Charge transfer with four strictly correlated electrons on 8 sites of a square lattice

A finite lattice model has four electrons, at most one per site. The sites are A (0,0), B (1,0), C (0,1), D (1,1), E (2,1), F (0,2), G (1,2), H (2,2):

  A B
  C D E
  F G H

The Coulomb pair energy 36/r is rounded to w = 36, 25, 18, 16, 13 at squared distances r² = 1, 2, 4, 5, 8. For 0 ≤ x ≤ 0.7 the mean occupations are ρ = A 1 − x, B 0.7, C 0.7 − x, D 0.5, E 0.25 + x, F 0.35, G 0.3, H 0.2 + x. A plan is a mixture of configurations (lists of occupied sites) with these means, and V(x) is the least mean repulsion of any plan.

The pair energies are
   B  C  D  E  F  G  H
A 36 36 25 16 18 16 13
B    25 36 25 16 18 16
C       36 18 36 25 16
D          36 25 36 25
E             16 25 36
F                36 18
G                   36

Lower bounds. For a potential u on the sites, let c be the least of repulsion minus summed u over the 70 configurations. Averaging over a plan gives V(x) ≥ c + Σ u_i ρ_i(x), a line of slope u_E + u_H − u_A − u_C. Each u below is optimal at the stated x, and a configuration that attains c is in brackets.
1. At x = 0, u = (38, 34, 47, 43, 14, 18, 14, 0) has c = 156 − 133 = 23 (ABCE) and Σuρ = 130.2 − 71x, so V ≥ 153.2 − 71x.
2. At x = 0.7, u = (7, 30, 7, 47, 38, 0, 29, 27) has c = 136 − 104 = 32 (ABEG) and Σuρ = 80 + 51x, so V ≥ 112 + 51x.
3. Lines 1 and 2 cross at x ≈ 0.34, where u = (26, 27, 26, 36, 21, 0, 9, 9) has c = 151 − 98 = 53 (ABDH) and Σuρ = 90.85 − 22x, so V ≥ 143.85 − 22x.
4. Lines 1 and 3 cross at x ≈ 0.19, where u = (32, 32, 32, 41, 12, 5, 14, 0) has c = 156 − 110 = 46 (ABCG) and Σuρ = 106.25 − 52x, so V ≥ 152.25 − 52x.
5. Lines 2 and 3 cross at x ≈ 0.44, where u = (15, 27, 15, 42, 27, 0, 15, 15) has c = 151 − 99 = 52 (ABDH) and Σuρ = 79.65 + 12x, so V ≥ 131.65 + 12x.
6. Lines 1 and 4 cross at x = 0.05, where u = (34, 34, 34, 43, 14, 5, 14, 0) has c = 156 − 116 = 40 (ABCE) and Σuρ = 112.55 − 54x, so V ≥ 152.55 − 54x.
7. Lines 3 and 4 cross at x = 0.28, where u = (27, 27, 27, 36, 20, 0, 9, 8) has c = 142 − 89 = 53 (ABCH) and Σuρ = 92.1 − 26x, so V ≥ 145.1 − 26x.
8. Lines 3 and 5 cross at x ≈ 0.36, where u = (15, 27, 15, 36, 21, 0, 9, 9) has c = 151 − 87 = 64 (ABDH) and Σuρ = 72.15, so V ≥ 136.15.
9. Lines 2 and 5 cross at x ≈ 0.50, where u = (9, 21, 9, 36, 27, 0, 26, 26) has c = 136 − 83 = 53 (ABEG) and Σuρ = 67.75 + 35x, so V ≥ 120.75 + 35x.
10. Lines 1 and 6 cross at x ≈ 0.04, where u = (34, 34, 43, 43, 14, 14, 14, 0) has c = 156 − 125 = 31 (ABCE) and Σuρ = 122 − 63x, so V ≥ 153 − 63x.
11. Lines 3 and 7 cross at x ≈ 0.31, where u = (26, 27, 27, 36, 20, 0, 8, 8) has c = 142 − 88 = 54 (ABCH) and Σuρ = 90.8 − 25x, so V ≥ 144.8 − 25x.
12. Lines 5 and 9 cross at x ≈ 0.47, where u = (9, 21, 9, 36, 27, 0, 15, 15) has c = 136 − 72 = 64 (ABEG) and Σuρ = 62.25 + 24x, so V ≥ 126.25 + 24x.
13. Lines 2 and 9 cross at x ≈ 0.55, where u = (9, 24, 9, 39, 30, 0, 29, 29) has c = 136 − 92 = 44 (ABEG) and Σuρ = 73.6 + 41x, so V ≥ 117.6 + 41x.
14. Lines 2 and 13 cross at x = 0.56, where u = (9, 32, 9, 47, 38, 0, 29, 29) has c = 136 − 108 = 28 (ABEG) and Σuρ = 85.2 + 49x, so V ≥ 113.2 + 49x.

Upper bounds. At both ends, and wherever the highest line changes, a plan attains it:
x = 0: 0.3 ABCG + 0.25 ABDF + 0.2 ACDH + 0.15 ABCE + 0.05 ACEF + 0.05 ADEF costs 0.3·156 + 0.25·156 + 0.2·151 + 0.15·156 + 0.05·140 + 0.05·136 = 153.2.
Lines 1 and 10, x = 0.2/8 = 0.025: 0.3 ABCG + 0.225 ACDH + 0.2 ABDF + 0.125 ABCE + 0.075 ADEF + 0.05 ABEF + 0.025 BCEF costs 0.3·156 + 0.225·151 + 0.2·156 + 0.125·156 + 0.075·136 + 0.05·127 + 0.025·136 = 151.425.
Lines 10 and 6, x = 0.45/9 = 0.05: 0.25 ABCG + 0.25 ACDH + 0.2 ABDF + 0.1 ABCE + 0.1 ABEF + 0.05 ADEF + 0.05 BCEG costs 0.25·156 + 0.25·151 + 0.2·156 + 0.1·156 + 0.1·127 + 0.05·136 + 0.05·136 = 149.85.
Lines 6 and 4, x = 0.3/2 = 0.15: 0.3 ACDH + 0.2 ABDF + 0.15 ABEF + 0.15 BCEG + 0.1 ABEG + 0.05 ABCG + 0.05 ABCH costs 0.3·151 + 0.2·156 + 0.15·127 + 0.15·136 + 0.1·136 + 0.05·156 + 0.05·142 = 144.45.
Lines 4 and 7, x = 7.15/26 = 0.275: 0.275 BCEG + 0.2 ABDH + 0.2 ABEF + 0.15 ACDH + 0.125 ADFH + 0.025 ABEG + 0.025 ADEF costs 0.275·136 + 0.2·151 + 0.2·127 + 0.15·151 + 0.125·124 + 0.025·136 + 0.025·136 = 137.95.
Lines 7 and 11, x = 0.3: 0.3 BCEG + 0.25 ABDH + 0.15 ABEF + 0.15 ADFH + 0.05 ACDH + 0.05 ACEH + 0.05 ADEF costs 0.3·136 + 0.25·151 + 0.15·127 + 0.15·124 + 0.05·151 + 0.05·135 + 0.05·136 = 137.3.
Lines 11 and 3, x = 0.95/3 = 19/60: 0.3 BCEG + 4/15 ABDH + 1/6 ADFH + 7/60 ABEF + 1/15 ACEH + 1/15 ADEF + 1/60 BCEH costs 0.3·136 + (4/15)·151 + (1/6)·124 + (7/60)·127 + (1/15)·135 + (1/15)·136 + (1/60)·136 = 8213/60.
Lines 3 and 8, x = 7.7/22 = 0.35: 0.2 ABDH + 0.2 ADFH + 0.2 BCEG + 0.15 BCEH + 0.1 ABEG + 0.1 ADEF + 0.05 ABEF costs 0.2·151 + 0.2·124 + 0.2·136 + 0.15·136 + 0.1·136 + 0.1·136 + 0.05·127 = 136.15.
Lines 8 and 5, x = 4.5/12 = 0.375: 0.2 BCEH + 0.175 ABEG + 0.175 ADFH + 0.15 ABDH + 0.125 ADEF + 0.125 BCEG + 0.05 BDFH costs 0.2·136 + 0.175·136 + 0.175·124 + 0.15·151 + 0.125·136 + 0.125·136 + 0.05·136 = 136.15.
Lines 5 and 12, x = 5.4/12 = 0.45: 0.25 ABEG + 0.2 BCEH + 0.2 BDFH + 0.15 ADEH + 0.1 ADFH + 0.05 ADEF + 0.05 BCEG costs 0.25·136 + 0.2·136 + 0.2·136 + 0.15·151 + 0.1·124 + 0.05·136 + 0.05·136 = 137.05.
Lines 12 and 9, x = 5.5/11 = 0.5: 0.25 ADEH + 0.2 ABEG + 0.2 BDFH + 0.1 BCEG + 0.1 BCEH + 0.1 BEFH + 0.05 ADFH costs 0.25·151 + 0.2·136 + 0.2·136 + 0.1·136 + 0.1·136 + 0.1·127 + 0.05·124 = 138.25.
Lines 9 and 13, x = 3.15/6 = 0.525: 0.3 ADEH + 0.2 BDFH + 0.15 ABEG + 0.15 BEFH + 0.125 BCEG + 0.05 BCEH + 0.025 ABGH costs 0.3·151 + 0.2·136 + 0.15·136 + 0.15·127 + 0.125·136 + 0.05·136 + 0.025·135 = 139.125.
Lines 13 and 14, x = 4.4/8 = 0.55: 0.3 ADEH + 0.2 BDFH + 0.15 ABEG + 0.15 BEFH + 0.1 BCEG + 0.05 BCEH + 0.05 BEGH costs 0.3·151 + 0.2·136 + 0.15·136 + 0.15·127 + 0.1·136 + 0.05·136 + 0.05·156 = 140.15.
Lines 14 and 2, x = 1.2/2 = 0.6: 0.3 ADEH + 0.2 BEFH + 0.15 BDFH + 0.1 ABEG + 0.1 BCEG + 0.1 BEGH + 0.05 BDEH costs 0.3·151 + 0.2·127 + 0.15·136 + 0.1·136 + 0.1·136 + 0.1·156 + 0.05·174 = 142.6.
x = 0.7: 0.3 ADEH + 0.3 BEFH + 0.2 BEGH + 0.1 BDEG + 0.05 BDEH + 0.05 BDFH costs 0.3·151 + 0.3·127 + 0.2·156 + 0.1·176 + 0.05·174 + 0.05·136 = 147.7.
Mixing neighbouring plans attains it in between, so V is exact throughout. Its greatest sag below its end-to-end chord is 14.3, and relative to that the largest gap was 50% with 2 lines, 19% with 3, 18% with 4, 4.8% with 5 to 8, 2.0% with 9 to 11, 0.92% with 12 and 0.56% with 13.

At a kink two potentials are optimal, so their difference stops a combination of counts n from fluctuating:
x | slope | in every optimal plan
0.025 | −71 → −63 | n(ACF) = 2
0.05 | −63 → −54 | n(CF) = 1
0.15 | −54 → −52 | n(FGH) = 1
0.275 | −52 → −26 | n(EH) = 1
0.3 | −26 → −25 | n(AG) = 1
19/60 | −25 → −22 | n(EGH) − n(C) = 1
0.35 | −22 → 0 | n(AC) = 1
0.375 | 0 → 12 | n(DEGH) = 2
0.45 | 12 → 24 | n(EFGH) = 2
0.5 | 24 → 35 | n(GH) = 1
0.525 | 35 → 41 | n(ACF) = 1
0.55 | 41 → 49 | n(BDE) = 2
0.6 | 49 → 51 | n(DEFG) = 2
For any bias b between −52 and −26, V(x) − bx is least at x = 0.275.